Casimir bounds for Fe₈ as a sulfide-bridged singly bridged double cubane

Sites 1, 2, 3, 6, 7, 8 are Fe²⁺ (s = 2); sites 4, 5 are Fe³⁺ (s = 5/2). H = Σ J Sᵢ·Sⱼ over 13 bonds (model values, cm⁻¹):
J = 250 on 4–5
J = 100 on 1–4, 2–4, 3–4, 5–6, 5–7, 5–8
J = 50 on 1–2, 1–3, 2–3, 6–7, 6–8, 7–8
Bound E₀, the lowest of its 562,500 energies, by splitting H into solvable pieces.

Bounds, including those in the coupled state's steps, are rounded outwards (lower ones down, upper ones up). Gaps, the slack and its shares come from the printed numbers.

If H is a sum of pieces, E₀ is at least the sum of their lowest eigenvalues. S(A) sums the spins on the sites A, so S(A)² = Σ s(s+1) + 2Σ Sᵢ·Sⱼ. Two such spins of sizes a and b, coupled to c (written a ⊗ b → c), have S(A)·S(B) = [c(c+1) − a(a+1) − b(b+1)]/2. Images are under the 72 symmetries generated by (2 3), (7 8), (6 7), (1 2) and (1 6)(2 7)(3 8)(4 5).

Minimizing each bond, E₀ ≥ −6×50×2×(2 + 1) − 6×100×2×(5/2 + 1) − 250×(5/2)×(5/2 + 1) = −8187.5. That would need S₄·S(1,2,3,5) = −3×7 − 8.75 = −29.75, below its minimum −23.75.

A star is a site with some of its neighbours. A linear program shares the couplings among stars:
  100 S₄·S(1,2,3,5) ≥ −100×(5/2)×(17/2 + 1) = −2375; likewise S₅·S(4,6,7,8)
  25 S₁·S(2,3) ≥ −25×2×(4 + 1) = −250; likewise S₂·S(1,3), S₃·S(1,2), S₆·S(7,8), S₇·S(6,8) and S₈·S(6,7)
  50 S₄·S₅ ≥ −50×(5/2)×(5/2 + 1) = −437.5
Pairs in several pieces get their full J: 2×25 = 50 on 1–2; 2×100 + 50 = 250 on 4–5 (and pairs equivalent by symmetry). So E₀ ≥ −2×2375 − 6×250 − 437.5 = −6687.5. No weights do better: ⟨Sᵢ·Sⱼ⟩ = −5 on 1–2, 1–3, 1–4, 2–3, 2–4, 3–4, 5–6, 5–7, 5–8, 6–7, 6–8, 7–8; −8.75 on 4–5 obeys all such inequalities at this energy. But it makes S(1,2,3,4)² = 26.75 + 2×(−6×5) = −33.25, below its minimum 0.75.

Adding triangles and tetrahedra:
  50 S₄·S(1,2,3,5) ≥ −50×(5/2)×(17/2 + 1) = −1187.5; likewise S₅·S(4,6,7,8)
  25 S(1,2,3,4)² ≥ 25×(1/2)×(3/2) = 18.75; likewise S(5,6,7,8)²
  150 S₄·S₅ ≥ −150×(5/2)×(5/2 + 1) = −1312.5
Pairs in several pieces get their full J: 2×50 = 100 on 1–4; 150 + 2×50 = 250 on 4–5 (and pairs equivalent by symmetry). Subtract the squares' s(s+1) terms, 50×8.75 + 150×6 = 1337.5. So E₀ ≥ −2×1187.5 + 2×18.75 − 1312.5 − 1337.5 = −4987.5. Bicliques such as S(1,2)·S(3,4) gain nothing.

S(A)², S(B)² and S(A)·S(B) commute, so mixed pieces are solvable too, bonded or not:
  100 S₄·S(1,2,3,5) + (50/3) S(1,2,3,5)² is least at 5/2 ⊗ 15/2 → 5: 100×(−85/4) + (50/3)×(255/4) = −2125/2 [2 images]
  −(100/3) S₄·S(6,7,8) + (25/3) S(6,7,8)² is least at 5/2 ⊗ 5 → 15/2: −(100/3)×(25/2) + (25/3)×30 = −500/3 [2 images]
  50 S₄·S₅ ≥ −50×(5/2)×(5/2 + 1) = −875/2
Pairs in several pieces get their full J: 100/3 + 50/3 = 50 on 1–2; 100/3 − 100/3 = 0 on 1–5; 2×100 + 50 = 250 on 4–5 (and pairs equivalent by symmetry). Subtract the squares' s(s+1) terms, (100/3)×(35/4) + 150×6 = 3575/3. So E₀ ≥ −2×2125/2 − 2×500/3 − 875/2 − 3575/3 = −8175/2.

Any state's mean energy bounds E₀ from above. A collinear state with 4, 6, 7, 8 down frustrates 1–2, 1–3, 2–3, 6–7, 6–8, 7–8 and gives −1562.5 − 6×500 + 6×200 = −3362.5. In a coupled state Sᵢ acts as gᵢS(A) (projection theorem), with g = 1 at first. Joining A to B adds the energy K times the product S(A)·S(B), where K = Σ J gᵢgⱼ over the bonds between them:
  Align S(2,5) to 9/2: g = 4/9 for s = 2 and 5/9 for s = 5/2.
  Align S(4,6) to 9/2: g = 4/9 for s = 2 and 5/9 for s = 5/2.
  S₁ with S₃, 2 ⊗ 2 → 2: product (6 − 6 − 6)/2 = −3, K = 50, energy −150; g scales by 1/2 and 1/2.
  S₇ with S₈, 2 ⊗ 2 → 2: product (6 − 6 − 6)/2 = −3, K = 50, energy −150; g scales by 1/2 and 1/2.
  S(4,6) with S(7,8), 9/2 ⊗ 2 → 13/2: product (48.75 − 24.75 − 6)/2 = 9, K = 2×50×(4/9)×(1/2) = 200/9, energy 200; g scales by (24.75 + 9)/48.75 = 9/13 and 4/13.
  S(1,3) with S(2,5), 2 ⊗ 9/2 → 13/2: product (48.75 − 6 − 24.75)/2 = 9, K = 2×50×(4/9)×(1/2) = 200/9, energy 200; g scales by (6 + 9)/48.75 = 4/13 and 9/13.
  S(1,2,3,5) with S(4,6,7,8), 13/2 ⊗ 13/2 → 0: product (0 − 48.75 − 48.75)/2 = −48.75, K = 4×100×(2/13)×(5/13) + 2×100×(4/13)×(5/13) + 250×(5/13)×(5/13) = 14250/169, energy < −4110.5.
So E₀ ≤ −2×150 + 2×200 − 4110.5 = −4010.5, with S = 0.

method | certified E₀ | relative gap to −4015.3
13 bonds | ≥ −8187.5 | 104%
+ 46 stars | ≥ −6687.5 | 67%
+ 10 triangles and tetrahedra | ≥ −4987.5 | 24%
+ 6 bicliques | ≥ −4987.5 | 24%
5 pieces as above | ≥ −4087.5 | 1.8%
SDP, ⟨O†O⟩ ≥ 0 for O linear in the spins (5 moments, <0.1 s) | ≥ −4837.6 | 20%
SDP, O quadratic (37 moments, <0.1 s) | ≥ −4024.9 | 0.24%
collinear | ≤ −3362.5 | 16%
coupled | ≤ −4010.5 | 0.12%
matrix-product state (6 multiplets kept, S = 0, 1 s) | ≤ −4015.3 | 0

Uncertified ⟨Sᵢ·Sⱼ⟩, averaged over images, in the matrix-product state (coupled state in brackets): 0.33 (0.33) on 1–2, −3.78 (−3.85) on 1–4, −7.39 (−7.21) on 4–5. The last split's slack, −4015.3 + 4087.5 = 72.2, divides among its pieces by how far their means in that state (from unrounded correlations) exceed their minima:
piece | mean | minimum | share with images
50 S₄·S₅ | −369.6 | −437.5 | 94%
100 S₄·S(1,2,3,5) + (50/3) S(1,2,3,5)² | −1061.1 | −1062.5 | 4%
−(100/3) S₄·S(6,7,8) + (25/3) S(6,7,8)² | −165.95 | −500/3 | 2%